A Lovász matrix for five Pauli strings on two qubits

Each site has a spin ½ with Pauli matrices X, Y, Z, and a string is a product of these. Enclose the lowest eigenvalue E₀ of
  (a) H = 2X₁ + X₁X₂ − 2Z₁X₂ + X₁Z₂ + 2Y₁Z₂
  (b) H = X₁ − X₁X₂ + Z₁X₂ + X₁Z₂ + Y₁Z₂
  (c) H = −4X₁ + 3X₁X₂ + 4Z₁X₂ − 2X₁Z₂ − Y₁Z₂

Bounds are rounded outwards (lower ones down, upper ones up). Percentages come from the rounded numbers as printed.

(a) These terms anticommute:
  X₁ with Z₁X₂, Y₁Z₂
  X₁X₂ with Z₁X₂, X₁Z₂
  X₁Z₂ with Y₁Z₂
On any set of mutually anticommuting strings P, Σ⟨P⟩² ≤ 1, because the operator Σ⟨P⟩P has the mean Σ⟨P⟩² and squares to that same number. These inequalities can be added with weights. The weighted sets
  1 × {X₁, Z₁X₂}
  1 × {X₁X₂, Z₁X₂}
  1 × {X₁, Y₁Z₂}
  1 × {X₁Z₂, Y₁Z₂}
add up to 2⟨X₁⟩² + ⟨X₁X₂⟩² + 2⟨Z₁X₂⟩² + ⟨X₁Z₂⟩² + 2⟨Y₁Z₂⟩² ≤ 4. By Cauchy–Schwarz, with each squared coupling divided by its coefficient in that sum,
  ⟨H⟩² ≤ 4·(4/2 + 1 + 4/2 + 1 + 4/2) = 32,
so E₀ ≥ −4√2 ≥ −5.6569.

The strings Z₁X₂, X₁, Y₁Z₂, X₁Z₂, X₁X₂ form an odd cycle in which only neighbours anticommute, so such sets need not be optimal. Write H = Σ hₖPₖ, in the order of H's terms. For a real symmetric N ⪰ 0, the operator Σ NₖₗPₖPₗ is a sum of squares, and the entries of anticommuting pairs drop out of it. With Nₖₗ = −4hₖhₗ for commuting pairs, take N =
  [11, −8, −2, −8, 2]
  [−8, 9, −5, 3, −8]
  [−2, −5, 17, 8, 16]
  [−8, 3, 8, 9, 5]
  [2, −8, 16, 5, 17]
It is positive semidefinite, since
  xᵀNx = (1/9)(−8x₁ + 9x₂ − 5x₃ + 3x₄ − 8x₅)² + (1/72)(−16x₁ + 29x₃ + 24x₄ + 23x₅)² + (1/3)x₁² + (1/1464)(61x₃ + 55x₅)² + (29/61)x₅².
All cross terms cancel in 4H² + Σ NₖₗPₖPₗ = 4·14 + 63. So H² ≤ 119/4 and E₀ ≥ −√119/2 ≥ −5.4544.

For an upper bound, take the state (unnormalized, with Z = 1 on ↑):
  5|↑↑⟩ + 4|↑↓⟩ + (−4 − 3i)|↓↑⟩ + 3i|↓↓⟩ on sites 1 and 2, with ⟨X₁⟩ = ⟨X₁Z₂⟩ = −8/15, ⟨X₁X₂⟩ = −32/75, ⟨Y₁Z₂⟩ = −18/25, ⟨Z₁X₂⟩ = 58/75
This gives ⟨H⟩ = 2·(−8/15) − 32/75 − 2·(58/75) − 8/15 + 2·(−18/25) = −376/75 ≤ −5.0133.

Hence −5.4544 ≤ E₀ ≤ −5.0133, a gap of 8.8% of the trial energy's depth below the spectrum's mean (at 0). Numerically (uncertified) E₀ ≈ −5.0313, so the lower bound has 96% of the slack.

(b) The weighted sets
  1 × {X₁, Z₁X₂}
  1 × {X₁X₂, Z₁X₂}
  1 × {X₁X₂, X₁Z₂}
  1 × {X₁, Y₁Z₂}
  1 × {X₁Z₂, Y₁Z₂}
add up to 2⟨X₁⟩² + 2⟨X₁X₂⟩² + 2⟨Z₁X₂⟩² + 2⟨X₁Z₂⟩² + 2⟨Y₁Z₂⟩² ≤ 5. By Cauchy–Schwarz,
  ⟨H⟩² ≤ 5·(1/2 + 1/2 + 1/2 + 1/2 + 1/2) = 25/2,
so E₀ ≥ −5√2/2 ≥ −3.5356.

With Nₖₗ = −4hₖhₗ for commuting pairs, take N =
  [5, 4, 1, −4, 2]
  [4, 5, −1, −2, 4]
  [1, −1, 6, −4, −4]
  [−4, −2, −4, 5, 1]
  [2, 4, −4, 1, 5]
It is positive semidefinite, since
  xᵀNx = (1/5)(5x₁ + 4x₂ + x₃ − 4x₄ + 2x₅)² + (1/5)(3x₂ − 3x₃ + 2x₄ + 4x₅)² + (−2x₃ + x₄ + x₅)².
All cross terms cancel in 4H² + Σ NₖₗPₖPₗ = 4·5 + 26. So H² ≤ 23/2 and E₀ ≥ −√46/2 ≥ −3.3912.

For an upper bound, take the state:
  6|↑↑⟩ + (−4 − i)|↑↓⟩ + (−5 − 3i)|↓↑⟩ + (1 − 2i)|↓↓⟩ on sites 1 and 2, with ⟨X₁⟩ = −16/23, ⟨X₁X₂⟩ = 29/46, ⟨X₁Z₂⟩ = −14/23, ⟨Y₁Z₂⟩ = −27/46, ⟨Z₁X₂⟩ = −25/46
This gives ⟨H⟩ = −16/23 − 29/46 − 25/46 − 14/23 − 27/46 = −141/46 ≤ −3.0652.

Hence −3.3912 ≤ E₀ ≤ −3.0652, a gap of 11% of the trial energy's depth below the spectrum's mean (at 0). Numerically E₀ ≈ −3.0777, so the lower bound has 96% of the slack.

(c) The weighted sets
  3 × {X₁, Z₁X₂}
  1 × {X₁X₂, Z₁X₂}
  2 × {X₁X₂, X₁Z₂}
  1 × {X₁, Y₁Z₂}
add up to 4⟨X₁⟩² + 3⟨X₁X₂⟩² + 4⟨Z₁X₂⟩² + 2⟨X₁Z₂⟩² + ⟨Y₁Z₂⟩² ≤ 7. By Cauchy–Schwarz,
  ⟨H⟩² ≤ 7·(16/4 + 9/3 + 16/4 + 4/2 + 1) = 98,
so E₀ ≥ −7√2 ≥ −9.8995.

With Nₖₗ = −2hₖhₗ for commuting pairs, take N =
  [26, 24, −10, −16, 3]
  [24, 24, −5, −12, 6]
  [−10, −5, 17, 16, 8]
  [−16, −12, 16, 18, 5]
  [3, 6, 8, 5, 7]
It is positive semidefinite, since
  xᵀNx = (1/7)(3x₁ + 6x₂ + 8x₃ + 5x₄ + 7x₅)² + (1/385)(−94x₁ − 83x₂ + 55x₃ + 72x₄)² + (1/2915)(64x₁ + 53x₂ − 42x₄)² + (19/53)(x₁ + x₄)².
All cross terms cancel in 2H² + Σ NₖₗPₖPₗ = 2·46 + 92. So H² ≤ 92 and E₀ ≥ −2√23 ≥ −9.5917.

For an upper bound, take the state:
  7|↑↑⟩ − 5|↑↓⟩ + 6|↓↑⟩ − |↓↓⟩ on sites 1 and 2, with ⟨X₁⟩ = 94/111, ⟨X₁X₂⟩ = −2/3, ⟨X₁Z₂⟩ = 2/3, ⟨Y₁Z₂⟩ = 0, ⟨Z₁X₂⟩ = −58/111
This gives ⟨H⟩ = −4·(94/111) + 3·(−2/3) + 4·(−58/111) − 2·(2/3) = −326/37 ≤ −8.8108.

Hence −9.5917 ≤ E₀ ≤ −8.8108, a gap of 8.9% of the trial energy's depth below the spectrum's mean (at 0). Numerically E₀ ≈ −8.9704, so the lower bound has 80% of the slack.